The monomer–dimer gas on the square lattice with second neighbours

The infinite square lattice with second neighbours has a site at each integer (r₁,r₂). Sites that differ by (1,0) or (0,1) share a bond of type 1, and those that differ by (1,−1) or (1,1) share a bond of type 2. Dimers cover bonds, no two sharing a site, with activity 2z on type 1 and z on type 2, where z = 1/4. Bound the pressure p = lim (ln Z)/N per site.

Bounds are rounded outwards (lower ones down, upper ones up). Gaps and percentages come from the printed numbers.

By Heilmann–Lieb the matching polynomial's roots are real, with squares x ≤ 4×11 = 44, as a path continues along bonds of total weight at most 11. So p is the mean of g(x) = ½ ln(1 + (1/4)x), whose derivatives alternate in sign. By Godsil, ⟨xᵏ⟩ counts closed walks of length 2k on the tree of self-avoiding paths, each outward step weighted by its activity over z.

From any site, the paths of 1, 2, … steps weigh 12, 124, 1188, 11012, 100508, and the closed walks of 2, 4, … steps 12, 12² + 4×2×10 + 4×11 = 268, 12³ + 2×12×124 + 4×2×10² + 4×11² + 1188 = 7176, then 209444 and 6426792.
With four rings of 3 bonds per cell, of total weight 16, the mean first departs from that on the tree of all non-reversing paths at k = 3: 7272 − 6×16 = 7176.

For k = 0, 1, …, the moments mₖ = ⟨xᵏ⟩ begin 1, 12, 268, 7176, 209444, 6426792, 203741104, 6608422000. The means of (44 − x)xᵏ begin 32, 260, 4616, 106300, 2788744, 79037744.

A Gauss, Radau or Lobatto rule replaces the spectrum by a few weighted nodes with the same moments up to order K, fixing none, one or both ends of x's range as nodes. The others are the roots of a polynomial that is orthogonal under the weight which vanishes at those ends. The rule integrates a Hermite interpolant of g, whose remainder has one sign, so rules with a node at 0 give lower bounds and the others upper bounds.
K = 1: Lobatto gives (8/11) g(0) + (3/11) g(44), so p ≥ 0.338.
   Gauss gives g(12), so p ≤ 0.694.
K = 2: Radau gives (31/67) g(0) + (36/67) g(67/3), so p ≥ 0.506.
   Radau gives (256/287) g(65/8) + (31/287) g(44) ≈ 0.495 + 0.134, so p ≤ 0.629.
K = 3: Lobatto gives 0.3944 g(0) + 0.5580 g(1154/65) + 0.04759 g(44) ≈ 0 + 0.472 + 0.059, so p ≥ 0.531.
   Gauss, from the roots of 31x² − 990x + 3572, gives 0.66782 g(4.1464) + 0.3322 g(27.79) ≈ 0.238 + 0.344, so p ≤ 0.582.
K = 4: Radau, from the roots of 893x² − 36885x + 289751, gives 0.29838 g(0) + 0.47406 g(10.55) + 0.22756 g(30.75) ≈ 0 + 0.306 + 0.246, so p ≥ 0.552.
   Radau, from the roots of 5007x² − 137590x + 395659, gives 0.6033 g(3.263) + 0.3753 g(24.22) + 0.02142 g(44) ≈ 0.180 + 0.367 + 0.027, so p ≤ 0.574.
K = 5: Lobatto, from the roots of 395659x² − 14649540x + 98322019, gives 0.2690 g(0) + 0.452265 g(8.80597) + 0.2691 g(28.22) + 0.009623 g(44) ≈ 0 + 0.263132 + 0.280711 + 0.011956, so p ≥ 0.5557.
   Gauss, from the roots of 86455x³ − 4378416x² + 53837575x − 93036492, gives 0.48646 g(2.059) + 0.34668 g(16.08) + 0.16686 g(32.50) ≈ 0.1010 + 0.2797 + 0.1845, so p ≤ 0.5652.

Gaps are relative to the last row's midpoint, p ≈ 0.561.
K | p ≥ | p ≤ | gap/p
6 | 0.5593 | 0.5637 | 0.78%
7 | 0.5600 | 0.5621 | 0.37%
8 | 0.56081 | 0.56173 | 0.16%
9 | 0.56095 | 0.56139 | 0.078%
These rules and 9 exact moments took 0.9 s. The Mayer series begins 3/2 − 67/16 + 299/16 − 52361/512 ≈ −86.27, with growing terms. At K = 8, knowing only x ≤ 88 gives p ≤ 0.56189, and having no ceiling p ≤ 0.56204, which multiply the gap by 1.2 and 1.3.

The covered share of the sites is ρ = ⟨zx/(1 + zx)⟩. Its derivatives in x alternate too, and the rules without the top node are Padé approximants. These are the first few.
ρ ≤ 12z/(1 + 12z) = 0.7500
ρ ≥ 36z/(3 + 67z) ≥ 0.4556
ρ ≤ (372z + 3572z²)/(31 + 990z + 3572z²) ≤ 0.6303
ρ ≥ (10716z + 203296z²)/(893 + 36885z + 289751z²) ≥ 0.5451
ρ ≤ (1037460z + 29371052z² + 93036492z³)/(86455 + 4378416z + 53837575z² + 93036492z³) ≤ 0.5915
K = 9 gives 0.5744 ≤ ρ ≤ 0.5772. The Bethe approximation, which ignores rings, gives p ≈ 0.5630, and that lies 0.29% of p above the upper bound.